E⊗e Jahn–Teller model with spin–orbit splitting: which of two sectors lies lower

A doublet (σz = ±1, σ₊ = σ₋† = |↑⟩⟨↓|) couples to the two circular components a and b of an untruncated vibration. In units of a's quantum,
H = a†a + b†b + σz + 0.2(aσ₊ + a†σ₋) + 0.2(b†σ₊ + bσ₋).
E₁ is the lowest energy among the states that H connects to |0,0,↓⟩ (no quanta in a, none in b), and E₂ the same for |0,0,↑⟩. Enclose E₂ − E₁.

Bounds are rounded outwards (lower ones down, upper ones up), and pivots are rounded down. Gaps come from the printed numbers.

First sector. aσ₊ annihilates |0,0,↓⟩, and b†σ₊ and a†σ₋ alternately generate |0,0,↓⟩, |0,1,↑⟩, |1,1,↓⟩, |1,2,↑⟩, |2,2,↓⟩, …. In this chain d(n) = ⟨n|H|n⟩ and β(n) = ⟨n−1|H|n⟩², counting sites from 0.
|j,j,↓⟩: d(2j) = j + j − 1 = 2j − 1, β(2j) = 0.04j.
|j,j+1,↑⟩: d(2j+1) = j + (j+1) + 1 = 2j + 2, β(2j+1) = 0.04(j+1).
Thus d = −1, 2, 1, 4, 3, 6, 5, 8, … and β = 0, 0.04, 0.04, 0.08, 0.08, 0.12, 0.12, 0.16, ….

Second sector. bσ₋ annihilates |0,0,↑⟩, and a†σ₋ and b†σ₊ alternately generate |0,0,↑⟩, |1,0,↓⟩, |1,1,↑⟩, |2,1,↓⟩, |2,2,↑⟩, ….
|j,j,↑⟩: d(2j) = j + j + 1 = 2j + 1, β(2j) = 0.04j.
|j+1,j,↓⟩: d(2j+1) = (j+1) + j − 1 = 2j, β(2j+1) = 0.04(j+1).
Thus d = 1, 0, 3, 2, 5, 4, 7, 6, … and β = 0, 0.04, 0.04, 0.08, 0.08, 0.12, 0.12, 0.16, ….

In the first sector, ψ = (20, −1) has Σψ² = 401 and Σdψ² = −400 + 2 = −398, and the links subtract 2(20√0.04) ≥ 8, so ⟨H⟩ ≤ (−398 − 8)/401 ≤ −1.012. For any weight q > 0, a link can lower the energy by at most qψ(n)² + (β/q)ψ(n−1)², by a completed square. So H ≥ diag R, with R(n) = d(n) − q(n) − β(n+1)/q(n+1) and q(0) = 0. In the second sector, q(2j) = j and q(2j+1) = j+1 give
R(2j) = 2j + 1 − j − 0.04 = j + 0.96,
R(2j+1) = 2j − (j+1) − 0.04 = j − 1.04.
Beyond site 3, R(n) ≥ R(5) = 0.96 ≥ x = −0.053, so there the pivots of H − x, eliminated inwards by p(n) = d(n) − x − β(n+1)/p(n+1), are at least q(n). From q(4) = 2, rounding down:
p(3): 2.053 − 0.08/2 → 2.013
p(2): 3.053 − 0.08/2.013 → 3.013
p(1): 0.053 − 0.04/3.013 → 0.039
p(0): 1.053 − 0.04/0.039 → 0.027
All are positive, so E₂ ≥ −0.053 > −1.012 ≥ E₁.

Conversely, for E₂, ψ = (4, −20, 1) has Σψ² = 417 and Σdψ² = 16 + 3 = 19, and the links subtract 2(80√0.04 + 20√0.04) ≥ 40, so ⟨H⟩ ≤ (19 − 40)/417 ≤ −0.05. For E₁, q(2j) = 1.6j and q(2j+1) = 1.6(j+1) give
R(2j) = 2j − 1 − 1.6j − 0.025 = 0.4j − 1.025,
R(2j+1) = 2j + 2 − 1.6(j+1) − 0.025 = 0.4j + 0.375.
Beyond site 3, R(n) ≥ R(4) = −0.225 ≥ x = −1.015, and from q(4) = 3.2:
p(3): 5.015 − 0.08/3.2 → 4.99
p(2): 2.015 − 0.08/4.99 → 1.998
p(1): 3.015 − 0.04/1.998 → 2.994
p(0): 0.015 − 0.04/2.994 → 0.001
Hence 0.959 ≤ E₂ − E₁ ≤ −0.05 + 1.015 = 0.965.

With more digits, and the two gaps' sum relative to the splitting of about 0.962:
last site kept | E₁ | E₂ | both gaps/splitting | decided | time
1 | [−1.01339, −1.01327] | [−0.078, −0.038] | 0.042 | yes | 5 ms
2 | [−1.0133635, −1.0133623] | [−0.05134, −0.05116] | 1.9e-4 | yes | 4 ms
3 | [−1.0133630160, −1.0133630124] | [−0.0513293, −0.0513259] | 3.5e-6 | yes | 6 ms
So 0.9620337 ≤ E₂ − E₁ ≤ 0.9620372 from the last row, against 1 without the coupling. The last row's upper states have ⟨a†a⟩ ≈ 4.47e-5, ⟨b†b⟩ ≈ 0.00449 and ⟨σz⟩ ≈ −0.991, against ⟨a†a⟩ ≈ 0.965, ⟨b†b⟩ ≈ 0.00432 and ⟨σz⟩ ≈ −0.922 (uncertified).

With the couplings scaled by λ:
λ | E₂ − E₁
0.25 | [0.997, 0.998]
0.5 | [0.990, 0.991]
0.75 | [0.978, 0.979]
1 | [0.962, 0.963]
1.25 | [0.942, 0.943]
1.5 | [0.919, 0.920]
2 | [0.866, 0.867]